Completing the square for HeH₄⁵⁺ as a trigonal umbrella

Nucleus 1 (charge 2) is at (0,0,0); nuclei 2–4 (charge 1) are at height z = −0.9, 0.9 from the z axis, at azimuths 0°, 120° and 240°; nucleus 5 (charge 1) is at (0,0,1.8). They are held fixed. An electron in ℝ³, at distances r₁, …, r₅ from them, has H = −½Δ − 2/r₁ − 1/r₂ − 1/r₃ − 1/r₄ − 1/r₅ in atomic units. We bound its ground energy E from below by an inequality that holds point by point.

Bounds are rounded outwards (lower ones down, upper ones up). Gaps, and the percentages of them closed, come from the printed numbers.

For any real vector field F, ‖∇ψ + Fψ‖² ≥ 0 shows that E is at least the infimum of W = V + ½div F − ½|F|², V being H's potential. With unit vectors uᵢ pointing away from the nuclei, div uᵢ = 2/rᵢ. So F = 2u₁ + u₂ + u₃ + u₄ + u₅ cancels V exactly, but reaches |F| = 6 far away and proves only E ≥ −18.

The point group C₃v makes the sites within {2–4} equivalent. The distances are
site | to 1 | to 2 | to 3 | to 4 | to 5
1 | 0 | 1.27 | 1.27 | 1.27 | 1.8
2 | 1.27 | 0 | 1.56 | 1.56 | 2.85
5 | 1.8 | 2.85 | 2.85 | 2.85 | 0

Keep those cusps but let F = Σ fᵢuᵢ weaken with tᵢ = rᵢ/(rᵢ + 1.5). Then V + ½div F = Σ [(fᵢ − Zᵢ)/rᵢ + ½uᵢ·∇fᵢ], Zᵢ being the charges. Tuning the coefficients, and then searching among round ones nearby, gives
f₁ = 2 − 1.9t₁ + 3.2t₁² + 5.2t₁(t₂+t₃+t₄) + 1.1t₁t₅,
f₂ = 1 − 2.8t₂ − 4.4t₂² + 1.9t₂t₁ − 0.2t₂(t₃+t₄) + 1.2t₂t₅,
f₅ = 1 − 2.7t₅ − 4.1t₅² + 1.4t₅t₁ − 0.8t₅(t₂+t₃+t₄),
and the others by symmetry. Far away every t is 1, so Σ fᵢ = 20 + 3×(−3.5) + (−6.8) = 2.7 and W = −3.645. At some nearer points, in floating point, with W from the two rounded columns before it:
point | all tᵢ | all fᵢ | V + ½div F | ½F² | W
centroid | 0.11 0.43 0.43 0.43 0.57 | 2.63 −0.74 −0.74 −0.74 −2.37 | −3.780 | 1.341 | −5.121
midway 1–2 | 0.30 0.30 0.46 0.46 0.60 | 3.80 0.11 −0.69 −0.69 −2.47 | −3.848 | 0.896 | −4.744
midway 2–3 | 0.40 0.34 0.34 0.47 0.65 | 4.45 −0.002 −0.002 −0.65 −2.69 | −3.690 | 1.291 | −4.981
midway 1–5 | 0.38 0.57 0.57 0.57 0.38 | 5.24 −1.51 −1.51 −1.51 −0.91 | −2.747 | 2.183 | −4.930
midway 2–5 | 0.30 0.49 0.55 0.55 0.49 | 4.32 −0.95 −1.32 −1.32 −1.70 | −2.404 | 2.708 | −5.112
At a nucleus W stays finite, but can depend on the direction of approach: −5.13 ± 0.002 at 1, −4.33 ± 0.68 at 2 and −4.63 ± 0.24 at 5. The lowest value that a search finds is −5.137, at the distances 1.2, 0.96, 0.96, 0.96, 3.0 from the nuclei. Points prove nothing between them, so interval arithmetic covers space, up to symmetry, with about 600000 boxes, and proves W ≥ −5.14 in all of them and beyond. Hence E ≥ −5.14.

W is concave in the coefficients, so tuning them is a convex problem. The proved floors below come from unrounded coefficients, tuned with a penalty on their size and a margin far away to spare boxes; the last column is the optimum without those, on sample points and uncertified. If ten million boxes give no proof, the penalty is raised, and the table counts only the last try. Gaps are measured from the top of −4.9731 ≤ E ≤ −4.9654, which 16 Sturmian shells give in 4.6 s.
terms in fᵢ | coefficients | E ≥ | gap/(−E) | boxes | time | optimum
tᵢ | 3 | −7.09 | 43% | 3000 | 1.0 s | −7.05
up to tᵢ² | 6 | −6.22 | 25% | 60000 | 1.9 s | −6.18
up to tᵢ⁴ | 12 | −5.44 | 9.6% | 100000 | 1.1 s | −5.42
up to tᵢ², tᵢtⱼ | 13 | −5.07 | 2.1% | 5000000 | 31 s | −5.06
up to tᵢ³, tᵢtⱼ | 16 | −5.065 | 2.0% | 8000000 | 45 s | −5.058
up to tᵢ⁴, tᵢtⱼ, tᵢ²tⱼ, tᵢtⱼ² | 33 | −5.002 | 0.74% | 2000000 | 15 s | −4.982

From the optimum −6.18, two more powers of tᵢ close 63% of the gap, and the products tᵢtⱼ instead close 92%. Leaving out one product and its symmetric partners lowers the optimum −5.06 to −5.26 for t₁t₂ (1.27 apart), −5.13 for t₁t₅ (1.8 apart), −5.12 for t₂t₃ (1.56 apart) and −5.10 for t₂t₅ (2.85 apart).